A moment bootstrap for the Hubbard model on the square bilayer at n = 1

Spin-½ electrons move on an infinite two-dimensional lattice with sites A and B in each cell. Each cell's bonds, with the far end's cell offset in brackets, are of two types:
  α: A–A(1,0), B–B(1,0), A–A(0,1), B–B(0,1), with t = 1
  β (between the layers): A–B, with t = 0.5
Each site has five bonds.

  H = −Σ_bonds t T_ij + Σ_sites (U/2) q_i²,

with T_ij = Σ_σ (c†_iσ c_jσ + h.c.) and q_i = n_i − 1. Here U = 1. There is n = 1 electron per site, and e is the ground-state energy per site. Which families of operators raise the lower bound on e most?

Bounds on e are rounded outwards (lower ones down, upper ones up). Gaps and percentages come from the rounded bounds.

For any operators O_a, the matrix ⟨O_a† O_b⟩ is positive semidefinite. The expectation values (moments) of a ground state averaged over the symmetries of H, particle–hole included, obey this. So the least energy of all symmetric moments that do, and that have the given density, is a lower bound, which a sum of squares certifies. Sites are named by position, so B10 is site B of cell (1,0). The equation of motion
  [c↑(A11), H] = −[c↑(A01) + c↑(A10) + c↑(A12) + c↑(A21)] + (n↓(A11) − ½) c↑(A11) − 0.5 c↑(B11)
suggests which O to try.

Positive density matrices on single bonds, kept throughout, give e ≥ −4.2570. At that optimum the amplitudes g = ⟨c†_i↑ c_j↑⟩ around a site have Σg² = 5 × 0.4992² ≈ 1.246, above Pauli's limit ⟨n↑⟩(1 − ⟨n↑⟩) = 0.500 × 0.500 ≈ 0.250. Operators are taken from windows: those of radius 0 to 2, counted in bonds, around the sites A00 A01 A10 hold 3, 13 and 31 sites. Taking as O every c_i and c†_i in the largest window gives −1.7587. That optimum has Σg² = 4 × 0.206² + 0.136² ≈ 0.188. The site is empty, spin up, spin down or doubly occupied with probabilities 0.022, 0.478, 0.478 and 0.022, for which Cauchy–Schwarz allows 0.478(√0.022 + √0.022)² ≈ 0.042, so no state has these moments. Adding b_iσ = (2n_i,−σ − 1)c_iσ gives −1.5538. With windows of radius 0, 1 and 2 this bound is −3.0879, −1.6316 and −1.5538.

Upper bounds come from trial states. Uncorrelated sites, filled at random so as to minimize just the on-site terms, have energy 0. A Hartree–Fock state with no appreciable local spins and about equal densities on all sites gives e ≤ −1.4339. Separate strips holding 4/5 of the bonds, in matrix-product states of bond dimension 50, give e ≤ −1.1330. A gap is the distance from a lower bound to −1.4339, relative to the energy 1.4339 gained over the uncorrelated sites.

Each round now tries every remaining family and keeps the best. One-site operators fill the window of radius 2, and the others that of radius 1, which has 17 bonds. Here a pair i, j is a bond; a triple i, j, k is any three connected sites; l is two bonds from i; S is the spin. Adjoints and all spin components are included. The 4-site ρ is the density matrix of the sites A00 B00 A01 B01. Trials above a size limit were skipped. Each entry is the rise of the rounded lower bound, in percent of the distance 0.1199 from −1.5538 to the upper bound, and 0 stands for anything under 0.05.
family | new moments at first | round 1 | round 2 | round 3 | round 4
{n_i, n_i², S_i, c†_i c_j} | 188 | 0 | 0 | 0 | 0
{c_i c_i, c_i c_j} | 71 | 0 | 0 | 0 | 0
q_i c_j | 96 | 0.7 | 0.3 | 0.2 | 0.8
S_i c_j | 128 | 2.0 | kept | kept | kept
c†_i c_j c_j | 95 | 0.2 | 0.1 | 0 | 0.1
S_i S_j | 65 | 0 | 0 | 0 | 0
q_i q_j c_k | 1002 | 0 | 0 | not tried | not tried
c†_i c_l | 250 | 0 | 0 | 0 | 0
q_i c_l | 219 | 0.6 | 0.8 | 0.3 | kept
S_i c_l | 325 | 1.8 | 2.3 | kept | kept
S_i S_l | 172 | 0 | 0 | 0 | 0
4-site ρ | 160 | 0 | 0 | 0 | 0
Once q_i c_l is in, the gain from q_i c_j grows from 0.2% to 0.8%.

In the ladder each row adds to those above it. The last columns are some uncertified means at one optimum. Sums and limits use their unrounded values.
added | moments | largest matrix | seconds for this solve alone | lower bound | gap | q_i² | T_ij on α | T_ij on β | S_i·S_j on α | S_i·S_j on β | Σg² | its Cauchy–Schwarz limit
bonds only | 13 | 4 | <0.1 | −4.2570 | 197% | 0.472 | 1.997 | 1.997 | −0.396 | −0.396 | 1.246 | 0.249
c_i | 23 | 31 | <0.1 | −1.7587 | 23% | 0.044 | 0.822 | 0.544 | −0.717 | −0.563 | 0.188 | 0.042
b_i | 46 | 62 | <0.1 | −1.5538 | 8.4% | 0.410 | 0.815 | 0.517 | −0.239 | −0.186 | 0.183 | 0.242
S_i c_j | 174 | 96 | 0.3 | −1.5514 | 8.2% | 0.421 | 0.816 | 0.520 | −0.083 | −0.038 | 0.183 | 0.244
S_i c_l | 644 | 156 | 2 | −1.5486 | 8.0% | 0.431 | 0.816 | 0.527 | −0.078 | −0.033 | 0.184 | 0.245
q_i c_l | 1150 | 216 | 4 | −1.5483 | 8.0% | 0.432 | 0.816 | 0.528 | −0.077 | −0.034 | 0.184 | 0.245
q_i c_j | 1407 | 250 | 6 | −1.5473 | 7.9% | 0.435 | 0.816 | 0.528 | −0.076 | −0.033 | 0.184 | 0.246
A spin with five neighbours has Σ_j S_i·S_j ≥ −1.75. In the row 'b_i', a site holds a spin with probability 0.590, which allows −1.033, yet the sum is −1.143. The later rows respect this to 0.01.

From the bound −1.5473 after round 4, leaving out c_i costs 0.1303; b_i costs 0.0534; S_i c_j costs 0.0029; S_i c_l costs 0.0027; q_i c_l costs 0.0011; q_i c_j costs 0.0010.

The gap 0.1134 of the best bound splits among the terms of H by the difference of their uncertified means:
term | coefficient per site | mean in the bound | in the best trial state | part of the gap
q_i² | 0.5 | 0.435 | 0.500 | 0.033
T_ij on α bonds | −2 | 0.816 | 0.785 | 0.062
T_ij on β bonds | −0.25 | 0.528 | 0.455 | 0.018

Result: −1.5473 ≤ e ≤ −1.4339, a gap of 7.9%.